Replacing the long-range repulsion in a C₁₂H₁₀ hydrocarbon with two squares by a short-range lower bound

The molecule is C₁₂H₁₀, with the SMILES C=CC1=C(C2=C(C=C)C=C2)C=C1. Its 12 carbons, numbered in that order, have one π orbital each, and the 13 bonds are 1–2–…–8, 9–10, 11–12, 3–12, 4–11, 5–10 and 6–9. The Hamiltonian is H = −Σ tᵢⱼhᵢⱼ + U Σ nᵢ↑nᵢ↓ + Σ Vᵢⱼ(nᵢ − 1)(nⱼ − 1), where hᵢⱼ = Σσ (c†ᵢσ cⱼσ + h.c.) hops along a bond. The hopping tᵢⱼ is 2.6 eV on 1–2 and 7–8, 2.2 eV on 2–3, 4–5 and 6–7, and 2.4 eV on the other bonds, with U = 11.26 eV. The geometry is idealized as flat, with bonds of 1.4 Å, regular rings, radial bonds from the rings and 120° angles in the chains; 1–2–3–4, 3–4–5–6 and 5–6–7–8 are trans. The last sum has each pair of atoms once. At r Å apart, Vᵢⱼ is Ohno's form U/√(1 + (Ur/14.4)²) rounded to 0.01 eV, which at the shortest distances gives 7.59 eV at 1.40 Å, 6.11 eV at 1.98 Å and 5.25 eV at 2.425 Å.

E₀ is the lowest energy of this finite Pariser–Parr–Pople model with 12 π electrons. How much of the repulsion can a short-range model keep, while staying below it as an operator?

Bounds are rounded outwards (lower ones down, upper ones up), and the uniform repulsion W is rounded down. Errors come from the printed numbers.

Up to one-body terms the repulsion is ½Σᵢⱼ Vᵢⱼnᵢnⱼ, with Vᵢᵢ = U. Its rows for inequivalent atoms are:
atom 1: 11.26, 7.59, 5.25, 3.60, 2.93, 2.29, 1.98, 1.68, 2.21, 2.76, 3.24, 4.30
atom 2: 7.59, 11.26, 7.59, 4.99, 3.98, 2.91, 2.40, 1.98, 2.80, 3.72, 3.98, 4.99
atom 3: 5.25, 7.59, 11.26, 7.59, 4.99, 3.49, 2.91, 2.29, 3.09, 3.98, 6.11, 7.59
atom 4: 3.60, 4.99, 7.59, 11.26, 7.59, 4.99, 3.98, 2.93, 3.98, 4.99, 7.59, 6.11
atom 9: 2.21, 2.80, 3.09, 3.98, 6.11, 7.59, 4.99, 4.30, 11.26, 7.59, 3.09, 2.61
atom 10: 2.76, 3.72, 3.98, 4.99, 7.59, 6.11, 3.98, 3.24, 7.59, 11.26, 3.49, 3.09

Put xᵢ = nᵢ − 1, so that Σxᵢ = 0; all eigenvalues below are on such neutral vectors. If V − W is positive semidefinite on them, dropping ½x·(V − W)x can only lower the energy. This is Onsager's argument, and it leaves the repulsion W and a one-body potential. The simpler model's ground state, tried in the full H, also gives an upper bound. A uniform on-site W can be as large as V's least eigenvalue, 1.617 eV, whose charge pattern is (0.06, −0.16, 0.37, −0.49, 0.49, −0.37, 0.16, −0.06, 0.20, −0.23, 0.23, −0.20). With W = 1.61 eV, the dropped term's mean in H's numerical ground state is spread over V's eigenvectors as follows.

eigenvalue v | ⟨x²⟩ along it | ½(v − 1.61)⟨x²⟩
1.617 | 0.5896 | 0.002
1.950 | 0.5217 | 0.089
2.703 | 0.5670 | 0.310
3.175 | 0.5061 | 0.396
3.621 | 0.4433 | 0.446
4.723 | 0.3794 | 0.591
5.099 | 0.3747 | 0.654
6.130 | 0.2633 | 0.595
11.655 | 0.1147 | 0.576
12.102 | 0.0883 | 0.463
21.605 | 0.0447 | 0.447

A small semidefinite program then chooses, for each of three ranges, a W that is positive semidefinite on neutral vectors and makes that mean nearly least, and V − W ⪰ 0 is checked exactly after rounding. The table has one entry of each symmetry class where some W isn't 0.

atom or pair | V | W on-site | W up to one bond | W up to two bonds
1 | 11.26 | 4.00 | 6.31 | 6.25
2 | 11.26 | 2.24 | 5.00 | 5.14
3 | 11.26 | 0.29 | 3.53 | 5.49
4 | 11.26 | 1.34 | 3.06 | 5.35
9 | 11.26 | 2.54 | 4.96 | 6.67
10 | 11.26 | 2.48 | 5.40 | 6.83
1–2 | 7.59 | 0 | 2.26 | 2.19
2–3 | 7.59 | 0 | 1.49 | 1.88
3–4 | 7.59 | 0 | 0.61 | 2.41
3–12 | 7.59 | 0 | 0.79 | 2.59
4–5 | 7.59 | 0 | 0.98 | 1.83
4–11 | 7.59 | 0 | 1.11 | 2.77
9–10 | 7.59 | 0 | 2.00 | 3.51
1–3 | 5.25 | 0 | 0 | 0.35
2–4 | 4.99 | 0 | 0 | 0.36
2–12 | 4.99 | 0 | 0 | 0.11
3–5 | 4.99 | 0 | 0 | 0.30
3–11 | 6.11 | 0 | 0 | 1.60
4–10 | 4.99 | 0 | 0 | 0.30
4–12 | 6.11 | 0 | 0 | 1.71

Each interacting model's energy is certified by Barta's inequality in Lieb's cone of spin-reflection-positive states, in about 18 s. The best determinant found, which breaks spin symmetry with |n↑ − n↓| up to 0.60, gives −23.419 eV, which is 1.357 eV above the last row's upper bound. Errors are measured from that bound, as shares of this correlation energy.

W | largest eigenvalue of V − W | dropped term's mean in H's state | Σ⟨nᵢ↑nᵢ↓⟩ in the simpler model | E₀ ≥ | E₀ ≤ | lower bound's error
none (Hartree) | 21.61 | 7.702 | degenerate | −34.678 | – | 730%
uniform on-site | 20.00 | 4.569 | 2.52 | −30.373 | −23.447 | 412%
on-site | 19.54 | 3.558 | 2.39 | −29.178 | −23.690 | 324%
up to one bond | 14.14 | 1.365 | 2.14 | −26.346 | −24.526 | 116%
up to two bonds | 10.77 | 0.679 | 2.04 | −25.507 | −24.717 | 54%
all of V | 0.00 | 0.000 | 1.95 | −24.777 | −24.776 | –

Cutting V off in the fluctuations x, while keeping the one-body potential, isn't safe. Taking U alone or U and the bonds' Vᵢⱼ as W leaves least eigenvalues of −9.64 and −10.21 eV in V − W, and gives energies of about −14.924 and −42.422 eV, the first of which is above E₀.